An electron and a repulsive charge in a disc with a magnetic field and a flux line: local-energy bounds

In effective atomic units, H = ½(−i∇ + A)² + 1/r acts in the 2D continuum region r < 2, with ψ = 0 at r = 2. The vector potential A_φ = r + (1/3)/r describes a uniform field B = 2 and a line of 1/3 flux quanta at the centre. States go as e^(imφ). The wave function is regular at r = 0. Bound E, the lowest level with m = 1, from both sides. Levels are counted within that sector.

Bounds, including intermediate ones, are rounded outwards (lower ones down, upper ones up). Gaps and shortfalls come from the printed numbers.

Here ½(m/r + A_φ)² = (8/9)/r² + 4/3 + ½r², so the kinetic energy has angular momentum 4/3. Since 1/r + 4/3 + ½r² ≥ 17/6, and the lowest level without it is at least 2.284, E ≥ 5.117.

Put r = 2x and write the radial function as r^(4/3) f(x). On 0 < x < 1,
  Hf = [−3x f″ − 11f′ + (12 + 32x + 48x³)f]/(24x).
The boundary condition is f(1) = 0. If f > 0 inside, E lies between the extremes of the local energy e = Hf/f (Barta). For e to stay finite, f needs f′(0) = (12/11)f(0) (the cusp) and f″(1) = −(11/3)f′(1).

For f = a₀ + a₁x + a₂x² + a₃x³ that means 12a₀ − 11a₁ = 0, a₀ + a₁ + a₂ + a₃ = 0 and 11a₁ + 28a₂ + 51a₃ = 0, so f = 253 + 276x − 1041x² + 512x³ = (1 − x)(253 + 529x − 512x²). Then e = (10139 + 2696x − 1060x² + 6348x³ − 6144x⁴)/(1518 + 3174x − 3072x²), which is least near x = 0.41 and greatest at x = 1, so 4.91 ≤ E ≤ 1331/180.

Degree 6 allows:
  f = (1 − x)(22 + 46x − 19x² − 107x³ + 100x⁴ − 24x⁵) = 22 + 24x − 65x² − 88x³ + 207x⁴ − 124x⁵ + 24x⁶,
  f′ = 24 − 130x − 264x² + 828x³ − 620x⁴ + 144x⁵,
  f″ = −130 − 528x + 2484x² − 2480x³ + 720x⁴,
  24x·Hf = 2812x + 4476x² − 18640x³ + 15080x⁴ − 1728x⁵ − 7904x⁶ + 10704x⁷ − 5952x⁸ + 1152x⁹,
  e = (703 + 1822x − 2838x² + 932x³ + 500x⁴ − 1476x⁵ + 1200x⁶ − 288x⁷)/(132 + 276x − 114x² − 642x³ + 600x⁴ − 144x⁵).
Expand both polynomials in x^j(1 − x)^(7 − j):
j | numerator | denominator | ratio
0 | 703 | 132 | 5.326
1 | 6743 | 1200 | 5.619
2 | 22857 | 4314 | 5.298
3 | 38677 | 7548 | 5.124
4 | 36893 | 7032 | 5.246
5 | 19329 | 3576 | 5.405
6 | 5139 | 954 | 5.387
7 | 555 | 108 | 5.139
The denominators are positive, so f has no other zero and e is a weighted mean of the ratios. Rows 3 and 1, rounded outwards, prove 5.124 ≤ E ≤ 5.620. Subdivision sharpens that to 5.138 ≤ E ≤ 5.434, with e least at x = 1.

The next level in the sector is Δ ≈ 4.95 higher. Polynomials fitted to flatten e about a numerical solution's energy, checked exactly, give:
degree | lower | upper | gap/Δ | seconds
5 | 5.11 | 5.49 | 0.077 | 0.008
7 | 5.271 | 5.309 | 0.0077 | 0.01
9 | 5.2900 | 5.2919 | 3.8e-4 | 0.01
11 | 5.290955 | 5.291022 | 1.4e-5 | 0.02
14 | 5.29098889 | 5.29098900 | 2.2e-8 | 0.02

At E ≈ 5.291 the eigenfunction's series begins 1 + 1.09x − 2.92x² − 2.72x³ + 3.66x⁴ + 3.08x⁵, and f/22 begins 1 + 1.09x − 2.95x² − 4x³ + 9.41x⁴ − 5.64x⁵. The printed f of degree 6 has ⟨r⟩ ≈ 1.156, against 1.155 for the eigenfunction (both uncertified). Its bounds are 0.060 Δ apart, while its mean energy is only 8.7e-6 Δ above E (from unrounded values). The comparison bound falls short of the best upper bound by 0.035 Δ (potential's minimum).

Local-energy bounds on the same level as the outer wall moves:
outer wall's r | lower | upper
1.4 | 7.7019 | 7.7020
1.8 | 5.7954 | 5.7955
2 | 5.2909 | 5.2910
2.6 | 4.5938 | 4.5939